Building Bazley's bound for ¹A₁, ³A₁ and ³B₂ in BeHe₂⁶⁺ (equilateral triangle, R = 1 bohr)

Two electrons move in the continuum around fixed nuclei: Be, He(1) and He(2) form an equilateral triangle of side R, where R = 1. In atomic units Ĥ = h₁ + h₂ + 1/r₁₂, with h = −∇²/2 − 4/r_Be − 2/r_He(1) − 2/r_He(2). Energies omit the nuclear repulsion, 4/1 + 2·8/1 = 20. The point group is C2v, with Be at (0, 0, 0.43), He(1) at (0, 0.50, −0.43) and He(2) at (0, −0.50, −0.43). In each of the sectors ¹A₁ (totally symmetric), ³A₁ and ³B₂ (transforming like y), the levels are E₀ ≤ E₁ ≤ …, with each multiplet counted once. Which configurations carry the lower bound on E₀?

Bounds are rounded outwards (lower ones down, upper ones up). Gaps and percentages come from the printed numbers.

The states of h below −1.58 are counted by the eigenvalues above 1 of its Birman–Schwinger kernel. Expanding that in 1950 Sturmians, with a bound on the rest, shows that eigenvalue number 30 is at most 0.963, so there are only 29: 12×a₁ + 7×b₂ + 7×b₁ + 3×a₂. Gaussian orbitals |i⟩ approximate those, and 4×a₁ + b₂ + 2×b₁ + a₂ more, marked °, allow for correlation. Bounds on their residuals prove h ≥ Σ eᵢ|i⟩⟨i| − 1.58(1 − P), where P projects on all 37. These are the main ones used below, with their radius about the centre of charge, their mean inverse distance from each kind of centre (which shows where they sit) and their e:

orbital | √⟨r²⟩ | ⟨1/r_Be⟩ | ⟨1/r_He(1)⟩ | e
1a₁ | 0.574 | 3.86 | 1.09 | −12.141
2a₁ | 0.802 | 1.45 | 1.75 | −7.839
1b₂ | 0.921 | 1.10 | 1.60 | −6.505
3a₁ | 1.4 | 1.16 | 0.72 | −4.499
2b₂ | 1.3 | 1.05 | 0.99 | −3.973
4a₁ | 1.4 | 0.95 | 0.95 | −3.800
5a₁ | 1.8 | 0.76 | 0.73 | −3.308
3b₂ | 2.0 | 0.62 | 0.68 | −2.993
7a₁ | 2.6 | 0.60 | 0.45 | −2.381
7b₂ | 3.5 | 0.38 | 0.40 | −1.747
13a₁° | 1.7 | 1.68 | 0.93 | −1.160
16a₁° | 1.6 | 2.80 | 1.01 | −0.221

Without repulsion a configuration has its bare energy, the sum of its e. A state with an electron outside P is only known to lie above −12.141 − 1.58 = −13.721, a ceiling on every bound from these orbitals. Bazley's projection restores part of the repulsion: by Cauchy–Schwarz, 1/r₁₂ is at least the operator that is (Q r₁₂ Q)⁻¹ on a set Q of configurations and 0 elsewhere, so that replacement lowers every level. A bound is set either by an eigenvalue of the matrix inside Q or by something left outside. Q starts from the lowest configuration. Each later step adds the lowest one outside if that holds the bound down, and otherwise the one that gains most at that step. The first few give a certificate: with their bare energies D on a diagonal and a rounded matrix M ≥ Q r₁₂ Q, completing squares in D + M⁻¹ − x leaves as many negative ones as there are eigenvalues below x. That is done with the exact M⁻¹ and shown rounded, without terms under 0.0005, and rounding M and x can leave it a little below the table's row for the same configurations. The conclusions use each table's last row, and not these short certificates.

¹A₁ has 16·17/2 (a₁⊗a₁) + 8·9/2 (b₂⊗b₂) + 9·10/2 (b₁⊗b₁) + 4·5/2 (a₂⊗a₂) = 227 configurations. From above, 256 correlated Gaussians give −22.0471, which leaves 2.2349 to recover from bare (1a₁)².

added to Q | its bare energy | bound set by | E₀ ≥ | recovered
(1a₁)² | −12.141 − 12.141 = −24.282 | Q's matrix | −22.535 | 78.2%
1a₁ 2a₁ | −12.141 − 7.839 = −19.980 | Q's matrix | −22.480 | 80.6%
1a₁ 3a₁ | −12.141 − 4.499 = −16.640 | Q's matrix | −22.444 | 82.2%
1a₁ 16a₁° | −12.141 − 0.221 = −12.362 | Q's matrix | −22.427 | 83.0%
1a₁ 13a₁° | −12.141 − 1.160 = −13.301 | Q's matrix | −22.411 | 83.7%
1a₁ 7a₁ | −12.141 − 2.381 = −14.522 | Q's matrix | −22.385 | 84.9%
1a₁ 5a₁ | −12.141 − 3.308 = −15.449 | Q's matrix | −22.373 | 85.4%
all 227 |  | Q's matrix | −22.234 | 91.6%

For the first three, with x = −22.448:

rows of M | rows of M⁻¹, to four decimals | diagonal of D + M⁻¹ − x
0.573  −0.153  −0.135 | 1.8626  0.2819  0.1788 | 0.0286
−0.153  0.948  0.099 | 0.2819  1.1063  −0.0572 | 3.5743
−0.135  0.099  1.250 | 0.1788  −0.0572  0.8238 | 6.6318

The quadratic form is about 6.632(v₃ + 0.027v₁ − 0.009v₂)² + 3.574(v₂ + 0.079v₁)² + 0.0013v₁². Outside Q nothing is below 1a₁ 4a₁ at −15.941, so E₀ ≥ −22.448, against the table's −22.444.

³A₁ has 16·15/2 (a₁⊗a₁) + 8·7/2 (b₂⊗b₂) + 9·8/2 (b₁⊗b₁) + 4·3/2 (a₂⊗a₂) = 190 configurations. From above, 256 correlated Gaussians give −18.9450, which leaves 1.0350 to recover from bare 1a₁ 2a₁.

added to Q | its bare energy | bound set by | E₀ ≥ | recovered
1a₁ 2a₁ | −12.141 − 7.839 = −19.980 | Q's matrix | −19.058 | 89.1%
1a₁ 4a₁ | −12.141 − 3.800 = −15.941 | Q's matrix | −19.044 | 90.4%
2a₁ 3a₁ | −7.839 − 4.499 = −12.338 | Q's matrix | −19.035 | 91.3%
1a₁ 16a₁° | −12.141 − 0.221 = −12.362 | Q's matrix | −19.029 | 91.9%
1a₁ 5a₁ | −12.141 − 3.308 = −15.449 | Q's matrix | −19.023 | 92.5%
2a₁ 13a₁° | −7.839 − 1.160 = −8.999 | Q's matrix | −19.018 | 92.9%
2a₁ 7a₁ | −7.839 − 2.381 = −10.220 | Q's matrix | −19.013 | 93.4%
all 190 |  | Q's matrix | −18.968 | 97.8%

For the first three, with x = −19.036:

rows of M | rows of M⁻¹, to four decimals | diagonal of D + M⁻¹ − x
1.085  −0.173  −0.138 | 0.9486  0.1065  0.0784 | 0.0046
−0.173  1.527  0.019 | 0.1065  0.6669  0.0012 | 3.7619
−0.138  0.019  1.643 | 0.0784  0.0012  0.6152 | 7.3132

The quadratic form is about 7.313(v₃ + 0.011v₁)² + 3.762(v₂ + 0.028v₁)² + 0.0008v₁². Outside Q nothing is below 1a₁ 3a₁ at −16.640, so E₀ ≥ −19.036, against the table's −19.035.

³B₂ has 16·8 (a₁⊗b₂) + 9·4 (b₁⊗a₂) = 164 configurations. From above, 256 correlated Gaussians give −17.6365, which leaves 1.0095 to recover from bare 1a₁ 1b₂.

added to Q | its bare energy | bound set by | E₀ ≥ | recovered
1a₁ 1b₂ | −12.141 − 6.505 = −18.646 | Q's matrix | −17.750 | 88.8%
1a₁ 3b₂ | −12.141 − 2.993 = −15.134 | Q's matrix | −17.734 | 90.3%
1b₂ 3a₁ | −6.505 − 4.499 = −11.004 | Q's matrix | −17.724 | 91.3%
2a₁ 2b₂ | −7.839 − 3.973 = −11.812 | Q's matrix | −17.719 | 91.8%
1a₁ 2b₂ | −12.141 − 3.973 = −16.114 | Q's matrix | −17.714 | 92.3%
1a₁ 7b₂ | −12.141 − 1.747 = −13.888 | Q's matrix | −17.710 | 92.7%
1b₂ 13a₁° | −6.505 − 1.160 = −7.665 | Q's matrix | −17.706 | 93.1%
all 164 |  | Q's matrix | −17.679 | 95.8%

For the first three, with x = −17.725:

rows of M | rows of M⁻¹, to four decimals | diagonal of D + M⁻¹ − x
1.116  −0.218  −0.150 | 0.9256  0.0973  0.0783 | 0.0046
−0.218  2.033  0.051 | 0.0973  0.5025  −0.0065 | 3.0935
−0.150  0.051  1.710 | 0.0783  −0.0065  0.5919 | 7.3129

The quadratic form is about 7.313(v₃ + 0.011v₁ − 0.001v₂)² + 3.093(v₂ + 0.031v₁)² + 0.0007v₁². Outside Q nothing is below 1a₁ 2b₂ at −16.114, so E₀ ≥ −17.725, against the table's −17.724.

Taking out of the full Q every configuration with an orbital of one symmetry lowers the bounds by:

orbitals | ¹A₁ | ³A₁ | ³B₂
a₁ | 2.048 (to bare (1a₁)²) | 1.012 (to bare 1a₁ 2a₁) | 0.967 (to bare 1a₁ 1b₂)
b₂ | 0.020 | 0.006 | 0.967 (to bare 1a₁ 1b₂)
b₁ | 0.026 | 0.004 | 0.004
a₂ | under 0.001 | under 0.001 | 0.004

The full bounds took 23 s. In the vector that attains each (uncertified), the slack comes from the projected repulsion and from replacing h by e. Those two parts reach from the unrounded bound up to that vector's own true energy, and so need not add up to the gap to the Gaussians' upper bound. That gap is also given relative to the ionization energy (the ion's ground energy, from a separate trial function, less this level's upper bound: −12.136 + 22.047 = 9.911 for ¹A₁, −12.136 + 18.945 = 6.809 for ³A₁, −12.136 + 17.636 = 5.500 for ³B₂).

sector | leading weights | true − projected repulsion | ⟨h₁ + h₂⟩ − bare | gap
¹A₁ | (1a₁)² 0.983, 1a₁ 2a₁ 0.011, 1a₁ 3a₁ 0.0021 | 2.1421 − 1.9499 = 0.1922 | 0.0149 | 0.1869 (1.9%)
³A₁ | 1a₁ 2a₁ 0.996, 1a₁ 4a₁ 0.0013, 1a₁ 5a₁ 0.00044 | 1.0074 − 0.9941 = 0.0133 | 0.0114 | 0.0230 (0.34%)
³B₂ | 1a₁ 1b₂ 0.996, 1a₁ 2b₂ 0.0016, 1a₁ 3b₂ 0.0015 | 0.9879 − 0.9519 = 0.0360 | 0.0103 | 0.0425 (0.77%)